Stark shift of 1,2-oxathietane at 5 kV/cm

Treat 1,2-oxathietane (SMILES C1CSO1), in one puckered conformation, as a rigid rotor with principal axes a, b and c, ignoring nuclear spin and any torsion or inversion (whose tunnelling can average away a component of a real dipole). Its calculated dipole (B3LYP/def2-SVPD) is 1.43 D along the a axis, 2.36 D along the b axis and 0.11 D along the c axis. With no angular momentum about the field, a state is a function of the field's direction n = (x, y, z) in the frame (a, b, c). In GHz, with its rounded rotational constants, a coupling of 0.5034 per D·kV/cm and L = −i n×∇ on the unit sphere,

H = 11.1 L_x² + 7.27 L_y² + 4.7 L_z² − 3.6x − 5.94y − 0.28z.

Bound its lowest eigenvalue E, and how well 5 kV/cm orients the dipole. All claims are about this model, not about experiment.

Bounds, including derived ones and any figure marked "at least", are rounded outwards (lower ones down, upper ones up), and the field term's minimum is rounded down. Gaps and percentages come from the printed bounds.

The field term alone gives E ≥ −6.95141. To use the kinetic energy, take Barta's bound E ≥ min Hψ/ψ with ψ = exp(k·n). The linear part of this local energy is (11.97k_x − 3.6)x + (15.8k_y − 5.94)y + (18.37k_z − 0.28)z, and the rest is −11.1(n×k)_x² − 7.27(n×k)_y² − 4.7(n×k)_z². Cancelling the linear part, with k ≈ (0.301, 0.376, 0.0152), proves E ≥ −2.23. The better choice k = (0.24, 0.31, 0.013) has

Hψ/ψ ≈ −0.7272x − 1.042y − 0.0412z − 0.4529x² + 0.6994xy + 0.0454xz − 0.2726y² + 0.0895yz − 1.4855z².

Add 1.489(x² + y² + z² − 1), which is zero, and complete the squares:

1.036(x + 0.3375y + 0.02189z − 0.3509)² + 1.098(y + 0.03376z − 0.3626)² + 0.00179(z + 0.4524)² − 1.7614.

Done in exact fractions, this gives E ≥ −1.762.

From above, k = (0.28, 0.36, 0.015) has |⟨n⟩| = coth 2|k| − 1/(2|k|) = 0.2885563, with |k| = 0.4563168, and energy (0.2885563/0.4563168)(5.985·0.28² + 7.9·0.36² + 9.185·0.015² − 3.6·0.28 − 5.94·0.36 − 0.28·0.015). Hence E ≤ −1.0468.

For a convergent ladder, keep the spherical harmonics up to J, and within the rest replace the field term by its minimum, about −6.95141. That lowers H and leaves only shell J + 1 coupled; higher shells lie above 4.7(J + 2)(J + 3) − 6.95141. At J = 0 the coupled levels solve E = −3.6²/[3(5.019 − E)] − 5.94²/[3(8.849 − E)] − 0.28²/[3(11.419 − E)], and the bound is the least of all these.

J | lower | Ritz (upper) | gap/|E| | time
0 | −1.8 | 0 | 171% | 5 ms
1 | −1.056 | −1.032 | 2.3% | 4 ms
2 | −1.051533 | −1.051453 | 0.0076% | 5 ms
3 | −1.0515254 | −1.0515252 | 1.9×10⁻⁵% | 5 ms

So the exponentials miss E by 68% from below and 0.45% from above, and the ladder passes them at J = 1 and J = 2. Second-order perturbation theory, −(3.6²/11.97 + 5.94²/15.8 + 0.28²/18.37)/3 = −1.1067, is too low by at least 0.055. Harmonic libration about the field, with quanta 8.088 and 11.83, gives half their sum less 6.95141, or 3.008, too high by at least 4.0. Taken alone, the dipole along a gives [−0.35332, −0.35331], the dipole along b gives [−0.72096, −0.72095] and the dipole along c gives [−0.0014226, −0.0014225]; their sum is too low by at least 0.024.

E is concave in the field, and its slope against the relative field is −√(3.6² + 5.94² + 0.28²)⟨cos⟩, for the angle between dipole and field. At 4.95 and 5.05 kV/cm it is at least −1.03157 and −1.07166, against at most −1.05152 midway. So (−1.03157 + 1.05152)/0.01 ≤ √(3.6² + 5.94² + 0.28²)⟨cos⟩ ≤ (−1.05152 + 1.07166)/0.01, and for 1,2-oxathietane ⟨cos⟩ lies in [0.2869, 0.2898]. The last Ritz state has ⟨n⟩ = (0.18, 0.228, 0.009), uncertified, for a dipole along (0.518, 0.855, 0.04). The next eigenvalue of this H, 11.97 above E without a field, lies in [11.83392, 11.83394] by the last row's matrices, which is 12.8854 to 12.8855 above it.

Gaps and ratios use the printed bounds unless stated. Intermediate decimals and uncertified values are each rounded from full precision, but the libration estimate uses the printed ones. The comparisons with E use the table's best bounds, which are tighter than the worked exponentials'.